Charge transfer with four strictly correlated electrons on 8 sites of a simple cubic lattice

A finite lattice model has four electrons, at most one per site. The sites are A (0,1,0), B (0,0,1), C (0,1,1), D (0,1,2), E (2,0,0), F (3,0,0), G (2,0,1), H (3,0,1). The Coulomb pair energy 36/r is rounded to w = 36, 25, 18, 16, 15, 12, 11, 11, 10 at squared distances r² = 1, 2, 4, 5, 6, 9, 10, 11, 14. For 0 ≤ x ≤ 0.8 the mean occupations are ρ = A 0.3, B 0.4, C 0.45, D 1 − x, E 0.45, F 0.75, G 0.2 + x, H 0.45. A plan is a mixture of configurations (lists of occupied sites) with these means, and V(x) is the least mean repulsion of any plan.

The pair energies are
   B  C  D  E  F  G  H
A 25 36 18 16 11 15 11
B    36 25 16 11 18 12
C       36 15 11 16 11
D          12 10 15 11
E             36 36 25
F                25 36
G                   36

Lower bounds. For a potential u on the sites, let c be the least of repulsion minus summed u over the 70 configurations. Averaging over a plan gives V(x) ≥ c + Σ u_i ρ_i(x), a line of slope u_G − u_D. Each u below is optimal at the stated x, and a configuration that attains c is in brackets.
1. At x = 0, u = (0, 9, 19, 7, 10, 15, 3, 5) has c = 100 − 31 = 69 (ABDF) and Σuρ = 37.75 − 4x, so V ≥ 106.75 − 4x.
2. At x = 0.8, u = (1, 11, 8, 0, 38, 34, 41, 34) has c = 105 − 87 = 18 (ABFG) and Σuρ = 74.4 + 41x, so V ≥ 92.4 + 41x.
3. Lines 1 and 2 cross at x ≈ 0.32, where u = (0, 10, 19, 6, 27, 30, 21, 21) has c = 94 − 57 = 37 (ADFG) and Σuρ = 66.85 + 15x, so V ≥ 103.85 + 15x.
4. Lines 1 and 3 cross at x ≈ 0.15, where u = (0, 10, 19, 7, 27, 31, 21, 22) has c = 94 − 59 = 35 (ADFG) and Σuρ = 69.05 + 14x, so V ≥ 104.05 + 14x.
5. Lines 2 and 3 cross at x ≈ 0.44, where u = (0, 10, 19, 6, 32, 30, 33, 28) has c = 94 − 69 = 25 (ADFG) and Σuρ = 74.65 + 27x, so V ≥ 99.65 + 27x.
6. Lines 2 and 5 cross at x ≈ 0.52, where u = (2, 11, 14, 0, 33, 30, 34, 29) has c = 105 − 77 = 28 (ABFG) and Σuρ = 68.5 + 34x, so V ≥ 96.5 + 34x.
7. Lines 2 and 6 cross at x ≈ 0.59, where u = (1, 11, 13, 0, 33, 29, 36, 29) has c = 105 − 77 = 28 (ABFG) and Σuρ = 67.4 + 36x, so V ≥ 95.4 + 36x.

Upper bounds. At both ends, and wherever the highest line changes, a plan attains it:
x = 0: 0.25 CDEH + 0.2 BDEF + 0.15 ABDF + 0.15 ADFG + 0.15 CDFH + 0.05 BDFH + 0.05 CDFG costs 0.25·110 + 0.2·110 + 0.15·100 + 0.15·94 + 0.15·115 + 0.05·105 + 0.05·113 = 106.75.
Lines 1 and 4, x = 2.7/18 = 0.15: 0.3 ADFG + 0.25 CDEH + 0.2 BDEF + 0.15 BCFH + 0.05 BDFH + 0.05 CDFG costs 0.3·94 + 0.25·110 + 0.2·110 + 0.15·117 + 0.05·105 + 0.05·113 = 106.15.
Lines 4 and 3, x = 0.2: 0.3 ADFG + 0.15 BCFH + 0.15 BDEF + 0.15 CDEH + 0.1 BDEH + 0.1 CDFG + 0.05 CEFH costs 0.3·94 + 0.15·117 + 0.15·110 + 0.15·110 + 0.1·101 + 0.1·113 + 0.05·134 = 106.85.
Lines 3 and 5, x = 4.2/12 = 0.35: 0.3 ADFG + 0.25 BDEH + 0.2 CEFH + 0.15 BCFG + 0.1 CDFG costs 0.3·94 + 0.25·101 + 0.2·134 + 0.15·117 + 0.1·113 = 109.1.
Lines 5 and 6, x = 3.15/7 = 0.45: 0.3 ADFG + 0.25 BDEH + 0.15 BCFG + 0.1 CEFG + 0.1 CEFH + 0.1 CFGH costs 0.3·94 + 0.25·101 + 0.15·117 + 0.1·139 + 0.1·134 + 0.1·135 = 111.8.
Lines 6 and 7, x = 1.1/2 = 0.55: 0.25 BDEH + 0.2 ADFG + 0.2 CEFG + 0.2 CFGH + 0.1 ABFG + 0.05 BCFG costs 0.25·101 + 0.2·94 + 0.2·139 + 0.2·135 + 0.1·105 + 0.05·117 = 115.2.
Lines 7 and 2, x = 3/5 = 0.6: 0.2 BDEH + 0.2 CEFG + 0.2 CFGH + 0.15 ABFG + 0.15 ADFG + 0.05 BDFG + 0.05 CEGH costs 0.2·101 + 0.2·139 + 0.2·135 + 0.15·105 + 0.15·94 + 0.05·104 + 0.05·139 = 117.
x = 0.8: 0.25 CEGH + 0.2 BFGH + 0.2 CEFG + 0.15 ABFG + 0.15 ADFG + 0.05 BDFG costs 0.25·139 + 0.2·138 + 0.2·139 + 0.15·105 + 0.15·94 + 0.05·104 = 125.2.
Mixing neighbouring plans attains it in between, so V is exact throughout. Its greatest sag below its end-to-end chord is 5.72, and relative to that the largest gap was 55% with 2 lines, 19% with 3 or 4, 8.3% with 5 and 1.2% with 6.

At a kink two potentials are optimal, so their difference stops a combination of counts n from fluctuating:
x | slope | in every optimal plan
0.15 | −4 → 14 | 18n(G) + 17n(EH) + 16n(F) + n(B) = 34, and also n(ABCD) = 2
0.2 | 14 → 15 | n(DFH) = 2
0.35 | 15 → 27 | 12n(G) + 7n(H) + 5n(E) = 12, and also n(EG) = 1
0.45 | 27 → 34 | n(A) − n(F) − 6n(C) − 7n(D) = −7, and also n(CD) = 1
0.55 | 34 → 36 | 2n(G) − n(ACF) = 0
0.6 | 36 → 41 | 2n(C) + n(ABD) = 2
For any bias b between −4 and 14, V(x) − bx is least at x = 0.15.